Eight spin-½ electrons on Haldane's sphere at 2l = 17 with V₁ repulsion, total spin 3

N = 8 spin-½ electrons share the 18 orbitals of one Landau level on a sphere, a finite shell with l = 17/2. That is the value 2l = (5/2) N − 3 of Halperin's singlet ν = 2/5 state. With n_m the number of pairs of angular momentum 2l − m (spin triplets for odd m, singlets otherwise), and Haldane's pseudopotentials V_m as coefficients,
H = n₁.
Bound the lowest energy E with total spin S = 3.

After allowing for any numerical error, bounds are rounded outwards (lower ones down, upper ones up). Gaps come from the printed numbers.

The 18 numbers n_m ≥ 0 sum to 28, of which S(S + 1)/2 + 3N(N − 2)/8 = 24 are triplets. Spread evenly over the pair states they give 5.18, the mean energy of all 529,074 states with S = S_z = 3. The best S = 3 vector in 18,294 occupation states (2 s) gives E ≤ 0.74. Gaps to the upper bound are given as shares of the 4.44 gained below that mean.

Minimizing ⟨H⟩ over mean n_m, under conditions that every state obeys, bounds E from below. The rank-k density multipole has the square G_k = 8 + 2 Σ R_k(m) n_m ≥ 0, where the 6j symbol in R_k(m) = 18(−1)^m{17/2 17/2 17−m; 17/2 17/2 k} makes it a polynomial in x = (17 − m)(18 − m)/161.5 − 1: R₁ = x, R₂ = (969 x² + 6 x − 323)/640. The spin density gives G′_k = 24 + 2 (Σ_triplet − 3 Σ_singlet) R_k n_m ≥ 0.
The G_k with k ≤ 12 leave the bound at the trivial 0. So does the full linear program (0.3 s), which leaves a gap of 17%.

For cubic O, O†O + OO† has no three-body part, so it constrains the n_m too. Its positivity for O = a†a†a† (T1: 46 blocks up to 6×6, 90 ms) leaves the bound as it is. Adding O = a†a†a (T2: 51 blocks up to 18×18, 0.3 s) leaves the bound as it is. In all, 0.00 ≤ E ≤ 0.74. The lower bound doesn't even rule out a zero-energy state.

The mean n_m for m ≤ 9 at each optimum, and the structure factor from all the unrounded n_m (uncertified):
m | x | spread evenly | linear program | best trial
0 | 0.89 | 0.82 | 0 | 0.86
1 | 0.68 | 5.18 | 0 | 0.73
2 | 0.49 | 0.73 | 1.65 | 0.84
3 | 0.30 | 4.55 | 13.41 | 8.26
4 | 0.13 | 0.63 | 0 | 0.62
5 | −0.03 | 3.92 | 0 | 4.16
6 | −0.18 | 0.54 | 0 | 0.46
7 | −0.32 | 3.29 | 0 | 2.95
8 | −0.44 | 0.44 | 0 | 0.47
9 | −0.55 | 2.67 | 4.65 | 2.97
G_k/8 for k = 1, …, 12, linear program: 0, 0.41, 0, 0, 2.81, 2.03, 0.51, 0.32, 0, 0, 0.56, 1.15.
Best trial: 0.14, 0.18, 0.56, 1.15, 1.63, 1.31, 0.85, 0.58, 0.47, 0.47, 0.55, 0.65.

The same conditions, spin by spin:
S | E ≥ | E ≤
0 | 0.00 | 0.01
1 | 0.00 | 0.01
2 | 0.00 | 0.01
3 | 0.00 | 0.74
4 | 0.73 | 1.76
The ground state must have S ≤ 3. A Zeeman term −B S_z forces S = 4 when B > 1.76, and can't when 0 ≤ B < 0.36.